Is the CCSD density matrix that of any state? CHOBr with C–O at 1.4 Å, (8e, 8o)

The model geometry is planar Cs, with these bond lengths in Å: C–O 1.18; C–Br 1.94; C–H 1.11. Angles: Br–C–O 124°, H–C–O 127°. From there C–O is set to 1.4 Å, the pieces moving rigidly. H is the Coulomb Hamiltonian of 8 electrons in the 8 natural orbitals of a ¹A′ CASSCF/cc-pVDZ solution, with 21 inner orbitals (16 a′, 5 a″) kept full. This finite model is defined by its integrals in double precision, and its lower bounds say nothing about the continuum.

Orbitals (Cs labels; main atomic weights):
1 (a′): σ(C–H); H 1s 39%, C 2s 35%
2 (a′): σ(C–Br); Br 4p 53%, C 2p 32%
3 (a′): σ(C–O); O 2p 60%, C 2p 30%
4 (a″): π(C–O); O 2p 63%, C 2p 36%
5 (a″): π*(C–O); C 2p 59%, O 2p 36%
6 (a′): σ*(C–O, C–Br); C 2s 36%, O 2p 25%, C 2p 14%
7 (a′): σ*(C–O, C–Br); C 2p 51%, Br 4p 27%
8 (a′): σ*(C–H); H 1s 53%, C 2p 31%

The determinant Φ with occupations |22220000⟩ lies at −2685.6128 hartree. E is H's lowest singlet eigenvalue, in millihartree (mEh) from there, and −E will be called the correlation energy. Which positivity conditions do the CCSD moments break, and does that take the CCSD energy below E?

Energy bounds are rounded outwards (lower ones down, upper ones up), and the Hartree–Fock, MP2, CCSD and CCSD(T) energies towards E. The bounds' gaps, and the percentages that follow, come from the printed numbers.

⟨H⟩ is linear in the one- and two-electron density matrices (the moments), so its minimum under conditions that every state obeys is a lower bound, here certified in interval arithmetic. The minimizing moments are called the optimum. With annihilators a, occupations n = a†a and their total N, ⟨B†B⟩ ≥ 0 for any linear combination B of monomials aa (D), a†a† (Q) or a†a (G). For aaa (T1) or a†aa (T2), the three-electron terms cancel in ⟨B†B + BB†⟩ ≥ 0. The moments are spin-invariant, and obey the sum rules ⟨X(N − 8)⟩ = ⟨XS_z⟩ = 0 for X = 1 or a†a.

Full CI (924 ¹A′ functions) gives a state Ψ with the leading weights |22220000⟩ 0.894, |22202000⟩ 0.045, |22111100⟩ 0.014, |20220110⟩ 0.0056, |02220002⟩ 0.0049, |22020200⟩ 0.0046. Ψ proves E ≤ −153.753 and is numerically exact, so a lower bound's gap to that is its own slack. MP2, CCSD (iterated from the CISD amplitudes) and CCSD(T) are floating-point values for the same H, on the restricted Hartree–Fock solution that Φ relaxes to. Its HOMO–LUMO gap is 0.63 hartree. In mEh from Φ, it lies at −1.516, MP2 at −128.709, CCSD at −150.949 and CCSD(T) at −152.608.

The CCSD moments are symmetrized matrix elements between its left (Λ) and right states. They obey the sum rules and give its energy, but since the two states differ, squares need not be positive. Like the optima, they are uncertified. In this selection, n with no arrow counts both spins, and S is an orbital's spin.
rounded mean of | Ψ | CCSD | DQG+T1+T2 | DQG
n₁ | 1.978 | 1.979 | 1.978 | 1.969
n₂ | 1.964 | 1.965 | 1.964 | 1.957
n₃ | 1.958 | 1.960 | 1.956 | 1.952
n₄ | 1.879 | 1.887 | 1.879 | 1.865
n₅ | 0.122 | 0.114 | 0.122 | 0.135
n₆ | 0.047 | 0.044 | 0.049 | 0.054
n₇ | 0.031 | 0.030 | 0.032 | 0.039
n₈ | 0.020 | 0.020 | 0.021 | 0.028
a†₅↑a†₅↓a₄↓a₄↑ | −0.209 | −0.205 | −0.209 | −0.216
a†₈↑a†₈↓a₁↓a₁↑ | −0.073 | −0.073 | −0.074 | −0.084
a†₆↑a†₆↓a₃↓a₃↑ | −0.072 | −0.071 | −0.074 | −0.078
S₄·S₅ | −0.011 | −0.011 | −0.011 | −0.009
S₃·S₆ | −0.009 | −0.008 | −0.009 | −0.011

An eigenvalue is the least value of a condition's mean square over B with coefficients of norm 1. For the CCSD moments:
condition | eigenvalue | its operator B
D | −0.00027 | 0.65 a₅↓a₅↑ − 0.57 a₆↓a₆↑ − 0.27 a₇↓a₇↑ − 0.25 a₇↓a₆↑ + 0.25 a₇↑a₆↓ + …
Q | −0.00029 | 0.73 a†₄↑a†₄↓ − 0.61 a†₃↑a†₃↓ + 0.15 a†₅↑a†₅↓ − 0.14 a†₂↑a†₂↓ − 0.11 a†₁↑a†₁↓ + …
G | −0.00027 | 0.57 a†₄↑a₅↓ − 0.55 a†₃↑a₆↓ − 0.34 a†₃↑a₇↓ + 0.29 a†₂↑a₇↓ − 0.25 a†₂↑a₆↓ + …
T1 | above −10⁻⁵ | –
T2 | −0.00077 | 0.48 n₅↑a₄↑ + 0.45 n₅↓a₄↑ − 0.29 a†₄↓a₅↓a₅↑ + 0.28 a†₆↑a₅↑a₃↑ − 0.26 n₄↓a₄↑ + …

CCSD violates D, for example on orbitals 3 [σ(C–O)], 4 [π(C–O)], 5 [π*(C–O)] and 6 [σ*(C–O, C–Br)]. Take B₁ = a₄↑a₃↑ and B₂ = a₆↑a₅↑.
rounded mean of | Ψ | CCSD
B₁†B₁ = n₃↑n₄↑ | 0.922571 | 0.925575
B₂†B₂ = n₅↑n₆↑ | 0.003693 | 0.001676
B₁†B₂ = a†₃↑a†₄↑a₆↑a₅↑ | 0.042350 | 0.039622
In the last column the cross term's size exceeds the Cauchy–Schwarz limit √(0.925575×0.001676) = 0.039386. For B = B₁ − 22B₂, ⟨B†B⟩ = 0.925575 + 484×0.001676 − 44×0.039622 = −0.006609, against 0.846583 in Ψ.

CCSD violates Q, for example on orbitals 3 [σ(C–O)], 4 [π(C–O)] and 5 [π*(C–O)]. Take B₁ = a†₅↑a†₅↓, B₂ = a†₄↑a†₄↓ and B₃ = a†₃↑a†₃↓.
rounded mean of | Ψ | CCSD
B₁†B₁ = (1−n₅↑)(1−n₅↓) = 1 − n₅↑ − n₅↓ + n₅↑n₅↓ | 0.92748 | 0.93140
B₂†B₂ = (1−n₄↑)(1−n₄↓) = 1 − n₄↑ − n₄↓ + n₄↑n₄↓ | 0.04858 | 0.04514
B₃†B₃ = (1−n₃↑)(1−n₃↓) = 1 − n₃↑ − n₃↓ + n₃↑n₃↓ | 0.00960 | 0.00866
B₁†B₂ = a₅↓a₅↑a†₄↑a†₄↓ = a†₄↑a†₄↓a₅↓a₅↑ | −0.20923 | −0.20460
B₁†B₃ = a₅↓a₅↑a†₃↑a†₃↓ = a†₃↑a†₃↓a₅↓a₅↑ | −0.01412 | −0.01412
B₂†B₃ = a₄↓a₄↑a†₃↑a†₃↓ = a†₃↑a†₃↓a₄↓a₄↑ | 0.00480 | 0.00497
For B = 2B₁ + 9B₂ − 2B₃, the last column gives ⟨B†B⟩ = 4×0.93140 + 81×0.04514 + 4×0.00866 − 36×0.20460 + 8×0.01412 − 36×0.00497 = −0.01498, against 0.09118 in Ψ.

CCSD violates G, for example on orbitals 2 [σ(C–Br)], 3 [σ(C–O)], 4 [π(C–O)], 5 [π*(C–O)] and 7 [σ*(C–O, C–Br)]. Take B₁ = a†₅↑a₃↓, B₂ = a†₅↑a₂↓ and B₃ = a†₄↑a₇↓.
rounded mean of | Ψ | CCSD
B₁†B₁ = n₃↓(1−n₅↑) = n₃↓ − n₃↓n₅↑ | 0.92631 | 0.92948
B₂†B₂ = n₂↓(1−n₅↑) = n₂↓ − n₂↓n₅↑ | 0.92331 | 0.92639
B₃†B₃ = (1−n₄↑)n₇↓ = n₇↓ − n₄↑n₇↓ | 0.00279 | 0.00166
B₁†B₂ = (1 − n₅↑)a†₃↓a₂↓ | 0.00076 | 0.00067
B₁†B₃ = a†₃↓a₅↑a†₄↑a₇↓ = a†₃↓a†₄↑a₇↓a₅↑ | 0.03566 | 0.03505
B₂†B₃ = a†₂↓a₅↑a†₄↑a₇↓ = a†₂↓a†₄↑a₇↓a₅↑ | −0.01943 | −0.01856
For B = 2B₁ − B₂ − 49B₃, the last column gives ⟨B†B⟩ = 4×0.92948 + 0.92639 + 2401×0.00166 − 4×0.00067 − 196×0.03505 − 98×0.01856 = −0.06139, against 2.43080 in Ψ.

The lower bounds L are:
conditions | L | gap over −E | seconds
DQ | −778.951 | 407% | 0.5
DQG | −174.088 | 13% | 0.7
DQG+T1 | −160.194 | 4.2% | 1.7
DQG+T1+T2 | −154.702 | 0.62% | 8.0
Each comes with an identity ⟨H⟩ − L = a sum of squares, which holds for any moments that obey the sum rules. Split by condition, the certificates found give, in mEh:
certificate | moments | D | Q | G | T1 | T2 | rounding | ⟨H⟩ − L
DQ | Ψ | 350.157 | 275.040 | – | – | – | 0.001 | 625.198
DQ | CCSD | 348.952 | 279.050 | – | – | – | 0.000 | 628.002
DQG | Ψ | 2.006 | 3.176 | 15.153 | – | – | 0.000 | 20.335
DQG | CCSD | 1.979 | 3.086 | 18.075 | – | – | −0.001 | 23.139
DQG+T1 | Ψ | 0.236 | 0.272 | 2.875 | 3.057 | – | 0.001 | 6.441
DQG+T1 | CCSD | 0.083 | 0.131 | 5.955 | 3.076 | – | 0.000 | 9.245
DQG+T1+T2 | Ψ | 0.007 | 0.012 | 0.426 | 0.000 | 0.504 | 0.000 | 0.949
DQG+T1+T2 | CCSD | 0.015 | 0.007 | 1.737 | 0.000 | 1.993 | 0.001 | 3.753

CCSD is at least 2.804 mEh above E (about 1.8% of −E), although no state has its moments. CCSD(T) is at least 1.145 mEh above E (about 0.74% of −E). MP2 is at least 25.044 mEh above E (about 16% of −E).